The transverse-field Ising model on an elongated square bipyramid, at Γ = 1.5

With Pauli matrices on 10 sites, H = C − Γ Σ Xᵢ and C = Σ J ZᵢZⱼ over 20 bonds:
J = 2 on 1–2, 1–4, 2–9, 4–9, 5–6, 5–8, 6–10, 8–10
J = 1 on 1–9, 2–6, 3–7, 3–9, 4–8, 5–10, 7–10
J = −1 on 1–5, 2–3, 3–4, 6–7, 7–8
Bound the lowest energy E₀.

Bounds are rounded outwards (lower ones down, upper ones up), and the values g(b) are rounded down before they are summed. Errors come from the printed bounds.

C is least, −22, in 2 configurations, such as {1,6,7,8,9} down, which frustrates 1–5, 1–9, 5–10. So −22 − 10×1.5 = −37 ≤ E₀ ≤ −22. Give each site half of its bonds' energy, of size at most ½Σ|J|. Xᵢ anticommutes with that, so E₀ ≥ −2×√(1.5² + 2²) − 8×√(1.5² + 3²) ≥ −31.833. That ignores frustration. Sharing out only 0.7C, and bounding the rest by C's minimum, E₀ ≥ −0.3×22 − 2×√(1.5² + 1.4²) − 8×√(1.5² + 2.1²) ≥ −31.350.

No off-diagonal element is positive, so E₀ ≥ min Hψ/ψ over configurations, for any ψ > 0 (Barta). Take ψ = r^(C/2) with r = 0.777. If flipping site i raises C by 2bᵢ, then Hψ/ψ = Σ g(bᵢ) with g(b) = −b/2 − 1.5×0.777ᵇ, which is at least −3.331 at b = 6, −2.547 at 4, −1.906 at 2, −1.5 at 0, −1.485 at −2, −2.116 at −4, −3.817 at −6. The worst configuration at each value of C:
C | configurations | down spins of the worst | Hψ/ψ
−22 | 2 | {1,6,7,8,9} | 4g(6) + 4g(4) + 2g(2) ≥ −27.324
−18 | 6 | {6,7,8,9} | 3g(6) + 4g(4) + 2g(2) + g(−2) ≥ −25.478
−14 | 20 | {2,3,4,5} | 2g(6) + 3g(4) + 4g(2) + g(−4) ≥ −24.043
−10 | 80 | {1,6,7,9} | 2g(6) + 3g(4) + 2g(2) + g(0) + g(−2) + g(−6) ≥ −24.917
−6 | 142 | {2,3,4} | 2g(6) + 3g(4) + g(2) + 2g(−2) + g(−4) + g(−6) ≥ −25.112
−2 | 300 | {2,3,4,7} | 2g(6) + 2g(4) + g(2) + g(−2) + 4g(−4) ≥ −23.611
2 | 228 | {1,7,9} | 4g(4) + g(2) + g(0) + g(−4) + 3g(−6) ≥ −27.161
6 | 106 | {7,9} | g(6) + g(4) + 3g(0) + g(−2) + 2g(−4) + 2g(−6) ≥ −23.729
10 | 108 | {1,3,7,9} | 4g(2) + g(−2) + 2g(−4) + 3g(−6) ≥ −24.792
14 | 18 | {1,2,3,4,9} | 2g(2) + 4g(−2) + 4g(−6) ≥ −25.02
18 | 12 | {3} | g(2) + g(0) + 5g(−4) + 3g(−6) ≥ −25.437
22 | 2 | {3,7} | 2g(−2) + 4g(−4) + 4g(−6) ≥ −26.702
So Barta's bound is E₀ ≥ −27.324.

The eigenvector certifies −24.94419 ≤ E₀ ≤ −24.94418. It has mean X ≈ 0.39, and weight ≈ 0.64 on the 2 minima of C. Optimized Barta and Rayleigh bounds, with sizes counted after symmetry, and errors from that upper end relative to the 2.94418 that it gains below −22:
  log ψ ∝ C (1 parameter): −27.297 (80%) and −24.089 (29%)
  a weight per bond (8 parameters, 0.1 s): −25.805 (29%) and −24.579 (12%)
  + ZᵢZⱼ at distance 2 (15 parameters): −25.315 (13%) and −24.833 (3.8%)
  + all ZᵢZⱼ (18 parameters, 0.1 s): −25.236 (9.9%) and −24.848 (3.3%)
  + any function of each bᵢ (29 parameters, 0.3 s): −25.007 (2.1%) and −24.927 (0.58%)
Minimizing ⟨H⟩ subject only to ⟨O†O⟩ ≥ 0 needs no enumeration. It gives −25.501 (19%; 58 moments) with O spanned by 1 and single Paulis, −25.501 (19%; 142 moments) with bond ZZ too and −24.974 (1.0%; 1000 moments, 2 s) with all bond strings.

The two simple lower bounds at other fields, each retuned, with wC shared out among the sites and the rest bounded by C's minimum:
Γ | w | anticommutation ≥ | r | Barta ≥ | E₀ ≤
0.25 | 0.1 | −23.57 | 0.572 | −22.31 | −22.08
1 | 0.45 | −28.24 | 0.726 | −24.76 | −23.31
3 | 1 | −41.16 | 0.8597 | −37.84 | −34.13
10 | 1 | −103.92 | 0.9517 | −102.68 | −101.08